Where Temple's bound loses for ¹A₁, ³B₂ and ¹B₂ in He₃⁴⁺ (isosceles triangle with apex angle 90°, R = 1.25 bohr)

Two electrons move in the continuum around fixed nuclei: He(1) and He(3) are each a distance R from He(2), at an angle of 90°, where R = 1.25. In atomic units Ĥ = h₁ + h₂ + 1/r₁₂, with h = −∇²/2 − 2/r_He(1) − 2/r_He(2) − 2/r_He(3). Energies omit the nuclear repulsion, 2·4/1.25 + 4/1.7678 ≈ 8.663. The point group is C2v, with He(1) at (0, 0.88, −0.29), He(2) at (0, 0, 0.59) and He(3) at (0, −0.88, −0.29). In each of the sectors ¹A₁ (totally symmetric), ³B₂ (transforming like y) and ¹B₂, the levels are E₀ ≤ E₁ ≤ …, with each multiplet counted once. How is a trial function's residual spread over kinetic energy, and what does weighting it gain?

Bounds are rounded outwards (lower ones and ρ down, upper ones up), and gaps and percentages come from the printed numbers. Gaps, w and w·m are rounded up, and shares of ‖r‖² down.

Certified lower bounds on the levels of h include −5.598 (1a₁), −4.367 (1b₂), −3.894 (2a₁) and −2.112 (2b₂). Their sums bound the levels of Ĥ, as the repulsion is positive. Bazley's projection, 1/r₁₂ ≥ (Q r₁₂ Q)⁻¹ with Q spanned by the pairs of 39 orbitals, restores part of it:

sector | some low configurations without repulsion | Bazley's E₀ ≥ | Bazley's E₁ ≥
¹A₁ | (1a₁)² −11.196, 1a₁ 2a₁ −9.492, (1b₂)² −8.734 | −10.188 | −8.487
³B₂ | 1a₁ 1b₂ −9.965, 1b₂ 2a₁ −8.261, 1a₁ 2b₂ −7.710 | −9.294 | −7.618
¹B₂ | 1a₁ 1b₂ −9.965, 1b₂ 2a₁ −8.261, 1a₁ 2b₂ −7.710 | −8.962 | −7.393

For a normalized ψ of K symmetrized correlated Gaussians, λ = ⟨Ĥ⟩ is an upper bound and r = (Ĥ − λ)ψ is the residual. If λ < ρ ≤ E₁, then (Ĥ − E₀)(Ĥ − ρ) ≥ 0, which gives Temple's E₀ ≥ λ − ‖r‖²/(ρ − λ). Even with half its kinetic energy, h is certified to stay above −7.7. So with T the electrons' kinetic energy and any s > 0, Ĥ + c ≥ (T + s)/2 for c = 15.4 + s/2. Dividing the product by Ĥ + c discounts the residual's short wavelengths, and gives the weighted bound E₀ ≥ λ − μ(ρ + c)/(ρ − λ) for a certified μ ≥ 2⟨r|(T + s)⁻¹|r⟩. Both norms are rounded up far enough to cover the rounding of λ.

Both norms come from m(t) = ⟨r|exp(−tT)|r⟩, in which kinetic energies above about 1/t are damped: ‖r‖² = m(0), and μ must be at least 2∫exp(−st)m(t)dt over t > 0. That integrand is convex, so trapezoids overestimate it, and any μ ≥ Σ w·m will do. The weight w is exp(−st) times the lengths of the intervals beside t, with 2/s for the unbounded one. Each sector's first table has m for several bases, and that sum for the largest, all rounded up. Its second compares some smaller bases' gaps with their error, estimated by the height δ of their λ above the best one.

¹A₁ has ρ = −8.487, s = 2 and c = 16.4:

t | m, K = 16 | m, K = 64 | m, K = 256 | w | w·m
0 | 3.19 | 0.675 | 0.0905 | 5.00×10⁻⁶ | 4.53×10⁻⁷
5×10⁻⁶ | not computed | not computed | 0.00492 | 2.00×10⁻⁵ | 9.84×10⁻⁸
2×10⁻⁵ | not computed | 0.166 | 0.00172 | 9.50×10⁻⁵ | 1.64×10⁻⁷
0.0001 | not computed | 0.0596 | 0.000577 | 0.000480 | 2.77×10⁻⁷
0.0005 | 0.788 | 0.0186 | 0.000206 | 0.00190 | 3.92×10⁻⁷
0.002 | 0.327 | 0.00589 | 8.34×10⁻⁵ | 0.00947 | 7.90×10⁻⁷
0.01 | 0.111 | 0.00179 | 2.45×10⁻⁵ | 0.0471 | 1.16×10⁻⁶
0.05 | 0.0203 | 0.000387 | 4.74×10⁻⁶ | 0.172 | 8.16×10⁻⁷
0.2 | 0.00292 | 4.55×10⁻⁵ | 6.97×10⁻⁷ | 0.637 | 4.44×10⁻⁷
1 | 0.000184 | 2.01×10⁻⁶ | 4.20×10⁻⁸ | 0.244 | 1.03×10⁻⁸

The sum is at most 4.61×10⁻⁶. With μ = 4.61×10⁻⁶ and λ = −10.1360949 the gap is 4.61×10⁻⁶·7.913/1.6490949 ≤ 0.0000222, against Temple's 0.0905/1.6490949 ≤ 0.0549. So E₀ ∈ [−10.1361171, −10.1360949].

K | λ | δ | ‖r‖² | μ | Temple gap/δ | weighted gap/δ
4 | −10.047 | 0.0891 | 8.11 | 0.190 | 58 | 11
8 | −10.105 | 0.0311 | 5.20 | 0.0731 | 103 | 11
16 | −10.1292 | 0.00689 | 3.19 | 0.0169 | 282 | 12
32 | −10.1349 | 0.00119 | 1.77 | 0.00288 | 903 | 12
64 | −10.13597 | 0.000125 | 0.675 | 0.000330 | 3275 | 13

³B₂ has ρ = −7.618, s = 2 and c = 16.4:

t | m, K = 16 | m, K = 64 | m, K = 256 | w | w·m
0 | 3.08 | 0.683 | 0.107 | 5.00×10⁻⁶ | 5.35×10⁻⁷
5×10⁻⁶ | not computed | not computed | 0.00266 | 2.00×10⁻⁵ | 5.32×10⁻⁸
2×10⁻⁵ | not computed | 0.123 | 0.00108 | 9.50×10⁻⁵ | 1.03×10⁻⁷
0.0001 | not computed | 0.0297 | 0.000407 | 0.000480 | 1.96×10⁻⁷
0.0005 | 0.629 | 0.00906 | 0.000161 | 0.00190 | 3.06×10⁻⁷
0.002 | 0.253 | 0.00364 | 6.90×10⁻⁵ | 0.00947 | 6.54×10⁻⁷
0.01 | 0.0709 | 0.00126 | 2.00×10⁻⁵ | 0.0471 | 9.42×10⁻⁷
0.05 | 0.0146 | 0.000268 | 3.33×10⁻⁶ | 0.172 | 5.73×10⁻⁷
0.2 | 0.00215 | 2.79×10⁻⁵ | 3.31×10⁻⁷ | 0.637 | 2.11×10⁻⁷
1 | 0.000157 | 1.46×10⁻⁶ | 1.07×10⁻⁸ | 0.244 | 2.62×10⁻⁹

The sum is at most 3.58×10⁻⁶. With μ = 3.58×10⁻⁶ and λ = −9.2772369 the gap is 3.58×10⁻⁶·8.782/1.6592369 ≤ 0.0000190, against Temple's 0.107/1.6592369 ≤ 0.0645. So E₀ ∈ [−9.2772559, −9.2772369].

K | λ | δ | ‖r‖² | μ | Temple gap/δ | weighted gap/δ
1 | −8.695 | 0.582 | 11.7 | 0.915 | 19 | 13
2 | −9.012 | 0.265 | 10.4 | 0.420 | 28 | 10
4 | −9.187 | 0.0902 | 8.09 | 0.171 | 57 | 11
8 | −9.251 | 0.0262 | 4.87 | 0.0551 | 114 | 11
16 | −9.2722 | 0.00504 | 3.08 | 0.0125 | 369 | 13

¹B₂ has ρ = −7.393, s = 5 and c = 17.9:

t | m, K = 16 | m, K = 64 | m, K = 256 | w | w·m
0 | 3.76 | 0.693 | 0.114 | 5.00×10⁻⁶ | 5.70×10⁻⁷
5×10⁻⁶ | not computed | not computed | 0.00506 | 2.00×10⁻⁵ | 1.02×10⁻⁷
2×10⁻⁵ | not computed | 0.147 | 0.00192 | 9.50×10⁻⁵ | 1.83×10⁻⁷
0.0001 | not computed | 0.0521 | 0.000607 | 0.000480 | 2.92×10⁻⁷
0.0005 | 0.986 | 0.0175 | 0.000213 | 0.00190 | 4.05×10⁻⁷
0.002 | 0.349 | 0.00626 | 8.52×10⁻⁵ | 0.00941 | 8.02×10⁻⁷
0.01 | 0.0978 | 0.00186 | 2.56×10⁻⁵ | 0.0457 | 1.17×10⁻⁶
0.05 | 0.0214 | 0.000407 | 4.25×10⁻⁶ | 0.148 | 6.29×10⁻⁷
0.2 | 0.00312 | 4.90×10⁻⁵ | 4.44×10⁻⁷ | 0.203 | 9.02×10⁻⁸

The sum is at most 4.25×10⁻⁶. With μ = 4.25×10⁻⁶ and λ = −8.9052862 the gap is 4.25×10⁻⁶·10.507/1.5122862 ≤ 0.0000296, against Temple's 0.114/1.5122862 ≤ 0.0754. So E₀ ∈ [−8.9053158, −8.9052862].

K | λ | δ | ‖r‖² | μ | Temple gap/δ | weighted gap/δ
2 | −8.579 | 0.326 | 10.4 | 0.422 | 27 | 11
4 | −8.801 | 0.104 | 8.95 | 0.177 | 61 | 13
8 | −8.871 | 0.0343 | 5.61 | 0.0584 | 111 | 12
32 | −8.9041 | 0.00119 | 1.86 | 0.00264 | 1034 | 15
64 | −8.90515 | 0.000136 | 0.693 | 0.000302 | 3370 | 15

At most 2.72 m(t) of ‖r‖² can lie at kinetic energies T < 1/t, so the rest lies higher. That share is shown for the largest basis, using a lower bound on its ‖r‖². The table also gives the factors by which the error and the two norms fall as K grows, and the enclosure's width relative to the ionization energy (the ion's ground energy, from a separate trial function, less this level's upper bound: −5.593 + 10.136 = 4.543 for ¹A₁, −5.593 + 9.277 = 3.684 for ³B₂, −5.593 + 8.905 = 3.312 for ¹B₂).

sector | share of ‖r‖² | K | δ falls by | μ by | ‖r‖² by | width | seconds for the largest basis
¹A₁ | 1 − 2.72·0.00492/0.0903 ≥ 85% at T > 200000 | 16 → 64 | 55 | 51 | 4.7 | 0.00049% | 64
³B₂ | 1 − 2.72·0.00266/0.106 ≥ 93% at T > 200000 | 4 → 16 | 18 | 14 | 2.6 | 0.00052% | 58
¹B₂ | 1 − 2.72·0.00506/0.113 ≥ 87% at T > 200000 | 8 → 64 | 252 | 193 | 8.1 | 0.00089% | 59